Testing second-order perturbation theory for a sextic potential in two dimensions

(a) A particle in two dimensions has H = −∇² + V with V = r⁶/40 − r⁴/10 + r² (ħ²/2m = 1). E₀ is its lowest energy with angular momentum ℓ = 1. Let C be the energy through second order in P = r⁶/40 − r⁴/10. First order is too high and the second-order term is negative, which suggests E₀ ≥ C. Prove or refute this.
(b) As in (a), with ℓ = 3.

Bounds are rounded outwards (lower ones down, upper ones up), and in the proof C is rounded towards E₀. Gaps and percentages come from the rounded numbers as printed.

(a) Writing ψ = re^(iθ)f(r) makes f a radial function in 4 dimensions, with ∇²f = f″ + 3f′/r and weight r³.

Without P the state is φ = e^(−r²/2), at energy 4. Averaging over the normalized φ², ⟨rⁿ⁺²⟩/⟨rⁿ⟩ = (n + 4)/2, so ⟨r⁴⟩ = 6, ⟨r⁶⟩ = 24, ⟨r¹⁰⟩ = 720 and ⟨r¹²⟩ = 5040. Then the first order is ⟨r⁶/40 − r⁴/10⟩ = 3/5 − 3/5 = 0. The correction gφ solves −∇²g + 2rg′ = r⁴/10 − r⁶/40, and matching powers gives g = −r⁶/480. The second order is
  ⟨gP⟩ = ⟨−r¹²/19200 + r¹⁰/4800⟩ = −21/80 + 3/20 = −9/80
so C = 4 − 9/80 = 311/80 < 3.888.

For real W(r), integrating ‖f′ + Wf‖² by parts gives H = A†A + U, with A = d/dr + W and U = V + div W − W², where div W = W′ + 3W/r (it is enough to treat f that vanish near r = 0). As A†A ≥ 0, E₀ ≥ inf U, and a number lies under U if the difference can be written with no negative term. With W = kr³ + br² + ar, U = (1/40 − k²)r⁶ − 2bkr⁵ − (2ak + b² + 1/10)r⁴ − 2abr³ + (−a² + 6k + 1)r² + 5br + 4a, and inf U is largest near a = 1.11, b = −0.224 and k = 0.116. For W = r³/8 − r²/4 + 9r/8,
  div W = 3r²/4 − 5r/4 + 9/2 and W² = r⁶/64 − r⁵/16 + 11r⁴/32 − 9r³/16 + 81r²/64
  U = 3r⁶/320 + r⁵/16 − 71r⁴/160 + 9r³/16 + 31r²/64 − 5r/4 + 9/2
  U − 157/40 = (r − 1)²[(r − 2)²(3r²/320 + 19r/160 + 23/160) + r²/320] ≥ 0
so E₀ ≥ 157/40 = 3.925. That exceeds C, so the claim is true here.

Upper bound. The mean energy of any trial state is at least E₀. The state f = e^(−ar²/2) has ⟨rⁿ⁺²⟩/⟨rⁿ⟩ = (n + 4)/(2a), and kinetic energy 2a. So ⟨H⟩ = 2a + 3/(5a³) − 3/(5a²) + 2/a, which has a minimum near a = 1.10, and a = 9/8 gives E₀ ≤ 9/4 + 512/1215 − 64/135 + 16/9 = 19319/4860 < 3.976.

So 3.925 ≤ E₀ ≤ 3.976, a gap of 1.3% of the height above the bottom of the well. Numerically (uncertified) E₀ ≈ 3.9532. On the same scale the lower bound misses it by 0.71%, and the upper by 0.58%. C = 3.8875 lies below the numerical E₀ by 1.7% of that scale.

(b) Writing ψ = r³e^(3iθ)f(r) makes f a radial function in 8 dimensions, with ∇²f = f″ + 7f′/r and weight r⁷.

Without P the state is φ = e^(−r²/2), at energy 8. Averaging over the normalized φ², ⟨rⁿ⁺²⟩/⟨rⁿ⟩ = (n + 8)/2, so ⟨r²⟩ = 4, ⟨r⁴⟩ = 20, ⟨r⁶⟩ = 120, ⟨r⁸⟩ = 840, ⟨r¹⁰⟩ = 6720 and ⟨r¹²⟩ = 60480. Then the first order is ⟨r⁶/40 − r⁴/10⟩ = 3 − 2 = 1. The correction gφ solves −∇²g + 2rg′ = −r⁶/40 + r⁴/10 + 1, and matching powers gives g = −r⁶/480 − r⁴/160 − r²/16. The second order is
  ⟨g(P − 1)⟩ = ⟨−r¹²/19200 + r¹⁰/19200 − 3r⁸/3200 + r⁶/120 + r⁴/160 + r²/16⟩ = −63/20 + 7/20 − 63/80 + 1 + 1/8 + 1/4 = −177/80
so C = 8 + 1 − 177/80 = 543/80 < 6.788.

For real W(r), integrating ‖f′ + Wf‖² by parts gives H = A†A + U, with A = d/dr + W and U = V + div W − W², where div W = W′ + 7W/r (it is enough to treat f that vanish near r = 0). With W = ar, U = r⁶/40 − r⁴/10 + (1 − a²)r² + 8a, and inf U is largest near a = 1.12. For W = r,
  div W = 8 and W² = r²
  U = r⁶/40 − r⁴/10 + 8
  U − 31/4 = r⁶/40 − r⁴/10 + 1/4 = (r² − 8/3)²(r²/40 + 1/30) + 7/540 ≥ 0
so E₀ ≥ 31/4 = 7.75. That exceeds C, so the claim is true here.

Upper bound. The state f = e^(−ar²/2) has ⟨rⁿ⁺²⟩/⟨rⁿ⟩ = (n + 8)/(2a), and kinetic energy 4a. So ⟨H⟩ = 4a + 3/a³ − 2/a² + 4/a, which has a minimum near a = 1.27, and a = 4/3 gives E₀ ≤ 16/3 + 81/64 − 9/8 + 3 = 1627/192 < 8.474.

A more flexible state does better. Take f = (1 + 5r²/6)φ with φ = e^(−5r²/6), so that f′/φ = −25r³/18. Averaging over the normalized φ², ⟨rⁿ⁺²⟩/⟨rⁿ⟩ = 3(n + 8)/10, so ⟨r²⟩ = 12/5, ⟨r⁴⟩ = 36/5, ⟨r⁶⟩ = 648/25, ⟨r⁸⟩ = 13608/125 and ⟨r¹⁰⟩ = 326592/625. Then
  norm = ⟨25r⁴/36 + 5r²/3 + 1⟩ = 5 + 4 + 1 = 10
  kinetic = ⟨625r⁶/324⟩ = 50
  potential = ⟨5r¹⁰/288 − r⁸/36 + 199r⁶/360 + 47r⁴/30 + r²⟩ = 1134/125 − 378/125 + 1791/125 + 282/25 + 12/5 = 4257/125
and E₀ ≤ (50 + 4257/125)/10 = 10507/1250 < 8.406.

So 7.750 ≤ E₀ ≤ 8.406, a gap of 7.8% of the height above the bottom of the well. Numerically (uncertified) E₀ ≈ 8.3877. On the same scale the lower bound misses it by 7.6%, and the upper bounds 8.474 and 8.406 by 1.0% and 0.22%. C = 6.7875 lies below the numerical E₀ by 19% of that scale.